Enclosing the natural occupation numbers of HSO⁻

HSO⁻ lies in the yz plane, with z pointing from S to O and H on the +y side. It has S–H = 1.44 Å, S–O = 1.61 Å and ∠HSO = 109°. Ĥ is the Coulomb Hamiltonian of 14 electrons (12 more are frozen) in 9 orbitals: 6a′² 7a′² 8a′² 2a″² 9a′² 10a′² 3a″² of Hartree–Fock (RHF) in aug-cc-pVDZ, and the 2 virtual combinations closest to the STO-3G space. Its rounded integrals define a finite-basis problem, not the continuum one. Energies are in mEh, with totals counted from E(RHF) = −472.938 Eh. The Fock levels are 6a′ −1028 (74% on O), 7a′ −648 (65% on S), 8a′ −342 (41% on S), 2a″ −271 (62% on O), 9a′ −262 (55% on O), 10a′ −157 (65% on O), 3a″ −80 (62% on S), 11a′ 579 (51% on S) and 12a′ 661 (56% on S). Percentages are uncertified weights of orbitals on atoms and, below, of vectors in excitations i → a of the RHF determinant (only the largest are listed).

ψ is the lowest of 302 ¹A′ states (in Cs), and n₁ ≥ … ≥ n₉ are the eigenvalues of its spin-summed one-electron density matrix. Given sharp floors L under its energy and β under the next level, bound them from the energies E and occupations of trial states φ: Ritz vectors in the Hartree–Fock determinant's Krylov spaces. Bounds are rounded outwards. Widths are taken from the printed bounds; other table entries, intermediate steps and diagnostics use unrounded values.

As an exception, sums of occupations come from their rounded bounds. The margin (±) from Weyl's inequality is rounded up.

The second ¹A′ level (67% 10a′ → 12a′), rounded down, is β = 317. A verified Cholesky factorization of Ĥ − β plus a rank-one term proves that only ψ lies below it (this step needs the whole matrix, and is not timed below). A converged Temple bound gives L ≈ −48.922. By Eckart, the angle between φ and ψ has sin²θ ≤ (E − L)/(β − L). Half of any orbital's occupation is a probability, sin²α, and no measurement separates two states by more than their angle, so α moves by at most θ. By min–max this holds for each n_k.

Krylov 4 lies 0.47616 above L, so θ ≤ arcsin √(0.47616/365.922) ≈ 0.03609. Its n₈ = 0.0394 has α = 0.1409, so ψ's lies between 2 sin²(0.1409 − θ) and 2 sin²(0.1409 + θ), in [0.021, 0.062]. Its n₇ = 1.9657 has α = 1.4394, so ψ's lies between 2 sin²(1.4394 − θ) and 2 sin²(1.4394 + θ), in [1.944, 1.982]. Weyl's inequality with the trace distance gives only n₈ = 0.0394 ± 0.0722, which does not even prove it positive. The last column divides by the uncertified true n₈ = 0.0404.
φ | dimension | ms to find φ | E − L | θ ≤ | true θ (uncertified) | n₇ of φ | of ψ | n₈ of φ | of ψ | width/n₈
RHF | 1 | <0.1 | 48.9 | 0.375 | 0.20 | 2 | [1.732, 2] | 0 | [0, 0.268] | 6.6
Krylov 2 | 2 | 1 | 6.21 | 0.131 | 0.077 | 1.9751 | [1.884, 2] | 0.0309 | [0, 0.128] | 3.2
Krylov 4 | 4 | 2 | 0.476 | 0.0361 | 0.029 | 1.9657 | [1.944, 1.982] | 0.0394 | [0.021, 0.062] | 1.0
Krylov 6 | 6 | 2 | 0.0866 | 0.0154 | 0.012 | 1.9662 | [1.957, 1.974] | 0.0406 | [0.032, 0.050] | 0.45
Krylov 8 | 8 | 3 | 0.00929 | 0.00504 | 0.0034 | 1.9664 | [1.9637, 1.9690] | 0.0405 | [0.0376, 0.0434] | 0.14
Krylov 12 | 12 | 3 | 5.47×10⁻⁵ | 0.000387 | 0.00032 | 1.9663 | [1.96607, 1.96648] | 0.0404 | [0.04016, 0.04061] | 0.011

With Krylov 12's θ ≤ 0.000387:
occupation | φ's natural orbital | in φ | α | in ψ
n₁ | 98% 2a″ | 1.99940 | 1.55354 | [1.999377, 1.999431]
n₂ | 87% 6a′ | 1.99916 | 1.55026 | [1.999124, 1.999188]
n₃ | 98% 3a″ | 1.99901 | 1.54856 | [1.998976, 1.999045]
n₄ | 76% 7a′ | 1.99744 | 1.53501 | [1.99738, 1.99750]
n₅ | 48% 10a′ | 1.99233 | 1.50884 | [1.99223, 1.99243]
n₆ | 51% 10a′ | 1.97175 | 1.45167 | [1.97156, 1.97194]
n₇ | 54% 9a′ | 1.96627 | 1.44057 | [1.96607, 1.96648]
n₈ | 68% 11a′ | 0.04038 | 0.14258 | [0.04016, 0.04061]
n₉ | 68% 12a′ | 0.03425 | 0.13124 | [0.03404, 0.03446]

The weak occupations, from n₈ on, add up to [0.07420, 0.07507], while 14 less the others gives [0.0739, 0.0753]. Between 0.02 and 1.98, a common rule for choosing active orbitals, lie n₆ to n₉, and provably no others. Lowering L by 0.1 would widen n₈ to [0.031, 0.051], by 1 to [0.016, 0.075] and by 10 to [0, 0.182].

Varying S–O, with new orbitals, Krylov 12 gives:
S–O | E − L | β − L | θ ≤ | n₇ of φ | of ψ | n₈ of φ | of ψ
1.40 Å | 3.39×10⁻⁵ | 480 | 0.000266 | 1.9731 (10a′) | [1.97294, 1.97320] | 0.0346 (11a′) | [0.03450, 0.03479]
1.61 Å | 5.47×10⁻⁵ | 366 | 0.000387 | 1.9663 (9a′) | [1.96607, 1.96648] | 0.0404 (11a′) | [0.04016, 0.04061]
1.90 Å | 0.000219 | 199 | 0.00105 | 1.9288 (9a′) | [1.9280, 1.9297] | 0.0781 (11a′) | [0.0772, 0.0790]
2.20 Å | 0.000376 | 111 | 0.00185 | 1.9145 (10a′) | [1.9130, 1.9161] | 0.1001 (11a′) | [0.0985, 0.1018]
2.60 Å | 0.00267 | 54 | 0.00705 | 1.9547 (10a′) | [1.9503, 1.9588] | 0.0959 (11a′) | [0.089, 0.102]

So n₈ rises at each step up to 2.20 Å.